Exactly solvable pieces for the spin-3/2 Heisenberg model on the bilayer J₁–J₂ square lattice, J = (1, −1/2, −1/4)

Spins 3/2 sit on the infinite bilayer J₁–J₂ square lattice. Its 2D cell has two sites (A1, A2), and A1(1,0) is A1 shifted by (1,0) cells. Each cell's nine bonds form three symmetry classes:
class 1, J₁ = 1: A1–A1(1,0), A1–A1(0,1), A2–A2(1,0), A2–A2(0,1) (in a layer, making separate nets)
class 2, J₂ = −1/2: A1–A1(1,1), A1–A1(1,−1), A2–A2(1,1), A2–A2(1,−1) (in a layer, making separate nets)
class 3, J₃ = −1/4: A1–A2 (rungs, making dimers)
H = Σ J Sᵢ·Sⱼ counts each bond once, with ħ = 1. Bound the ground-state energy per site, e.

Decimal bounds are rounded outwards (lower ones down, upper ones up). Gaps and percentages come from the printed numbers.

Let cₖ be the mean of ⟨S·S⟩ over class k. The classes have 2, 2 and 1/2 bonds per site, so e = 2c₁ − c₂ − (1/8)c₃. An operator inequality on a small piece, averaged over its symmetry copies, constrains c₁, c₂ and c₃ in any state. Minimizing e under such constraints gives a lower bound. A piece's sites are numbered as listed, and a sum of spins shares its letter with its quantum number.

Single bonds allow −15/4 ≤ c₁, c₂, c₃ ≤ 9/4, so e ≥ −321/32, with the optimum c = (−15/4, 9/4, 9/4).

Stars.
(a) On the four-arm star {A1, A1(1,0), A1(−1,0), A1(0,1), A1(0,−1)}, K = S₂+S₃+S₄+S₅ and T = S₁+K give S₁·K = (1/2)T(T+1) − (1/2)K(K+1) − 15/8, with minimum −21/2 at (K, T) = (6, 9/2) (next −9 at (5, 7/2), then −15/2 at (4, 5/2)). Its four bonds of class 1 give 4c₁ ≥ −21/2, which the last optimum's −15 violates.
By c₂ ≤ 9/4, c₃ ≤ 9/4 and (a), e = (−c₂) + (1/8)(−c₃) + (1/2)(4c₁) ≥ −9/4 − 9/32 − 21/4 = −249/32, now at c = (−21/8, 9/4, 9/4).

Simplices.
(b) On the tetrahedron {A1, A1(1,0), A1(0,−1), A1(1,−1)}, T = S₁+S₂+S₃+S₄ gives S₁·S₂ + S₁·S₃ + S₁·S₄ + S₂·S₃ + S₂·S₄ + S₃·S₄ = (1/2)T(T+1) − 15/2, with minimum −15/2 at T = 0 (next −13/2 at 1, then −9/2 at 2). Its bonds 1–2, 1–3, 2–4, 3–4 (class 1) and 1–4, 2–3 (class 2) give 4c₁ + 2c₂ ≥ −15/2, which the last optimum's −6 satisfies.
They gain nothing, as c = (−21/8, 9/4, 9/4) still satisfies the one inequality kept for these pieces.

Complete multipartite pieces.
(c) On the square {A1, A1(1,1), A1(1,0), A1(0,1)} (opposite corners first), K = S₁+S₂, L = S₃+S₄ and T = K+L give K·L = (1/2)T(T+1) − (1/2)L(L+1) − (1/2)K(K+1), with minimum −12 at (K, L, T) = (3, 3, 0) (next −11 at (3, 3, 1)). Its four bonds of class 1 give 4c₁ ≥ −12, which the last optimum's −21/2 satisfies.
They gain nothing, as c = (−21/8, 9/4, 9/4) still satisfies all 6 inequalities kept for these pieces. The others aren't listed here.

Pieces with weighted inner bonds gain nothing, as c = (−21/8, 9/4, 9/4) still satisfies all 213 inequalities kept for these pieces, which aren't listed here.

Trial states give upper bounds.
Put the whole cell up, reversing with each step along the first or second axis. Then 4 of 4, 0 of 4 and 0 of 1 bonds are antiparallel, so c = (−9/4, 9/4, 9/4) and e ≤ −225/32 = −7.03125.
On each antiparallel bond, with i up and j down, now apply exp(−2iθ SˣᵢSʸⱼ), and write s = sin θ, u = cos θ. These gates commute, and a partner of spin S shortens a site's mean spin by u^(2S). Summing 2S over a site's partners gives m = 12. With g = uᵐ⁻¹, a gated bond's ⟨S·S⟩ is multiplied by gᵢgⱼ + s(gᵢ + gⱼ), and any other's by u^(2S) for each partner that its ends don't share:
  c₁ = −(9/4)u²² − (9/2)su¹¹
  c₂ = (9/4)u¹²
  c₃ = (9/4)u²⁴
At s = 0.07, c ≈ (−2.43826, 2.18466, 2.12121) and e ≤ −7.3263.

Each row keeps the pieces above it, except in the last column. Gaps run from the exact fractions above to the −7.3263 of the gated state, relative to its magnitude.
pieces added | inequalities kept for these pieces (the strongest for each left side) | e ≥ | gap | e ≥ from these and single bonds
single bonds | 6 | −10.0313 | 37% | −10.0313
stars | 19 | −7.7813 | 6.2% | −7.7813
simplices | 1 | −7.7813 | 6.2% | −8.5313
complete multipartite pieces | 6 | −7.7813 | 6.2% | −8.5313
pieces with weighted inner bonds | 213 | −7.7813 | 6.2% | −7.7813
The last column also rests on:
  8c₁ + 2c₂ ≥ −33/2, from weights 2 (1–2, 1–3, 1–4, 1–5) and 1 (2–3, 4–5) on the bow tie {A1, A1(1,0), A1(0,−1), A1(−1,0), A1(0,1)}
  for simplices, e = 2(−c₂) + (1/8)(−c₃) + (1/2)(4c₁ + 2c₂) ≥ −9/2 − 9/32 − 15/4 = −273/32
  for complete multipartite pieces, e = (−c₂) + (1/8)(−c₃) + (1/2)(4c₁) ≥ −9/4 − 9/32 − 6 = −273/32
  for pieces with weighted inner bonds, e = (3/2)(−c₂) + (1/8)(−c₃) + (1/4)(8c₁ + 2c₂) ≥ −27/8 − 9/32 − 33/8 = −249/32
Of the inequalities kept in all rows together, 235 aren't printed above, as no bound in the table needs them.

So −7.7813 ≤ e ≤ −7.3263. The gated state leaves slack 0.0653 in c₂ ≤ 9/4, 0.1288 in c₃ ≤ 9/4 and 0.7470 in (a). Multiplied by 1, 1/8 and 1/2, that is 14%, 4% and 82% of the gap of 0.4550. With e ≤ −7.3263, single bonds and the lettered inequalities force −2.625 ≤ c₁ ≤ −2.397; c₂ ≥ 1.795; c₃ ≥ −1.390. Separable pairs have c₁ ≥ −9/4, so there are entangled bonds in class 1.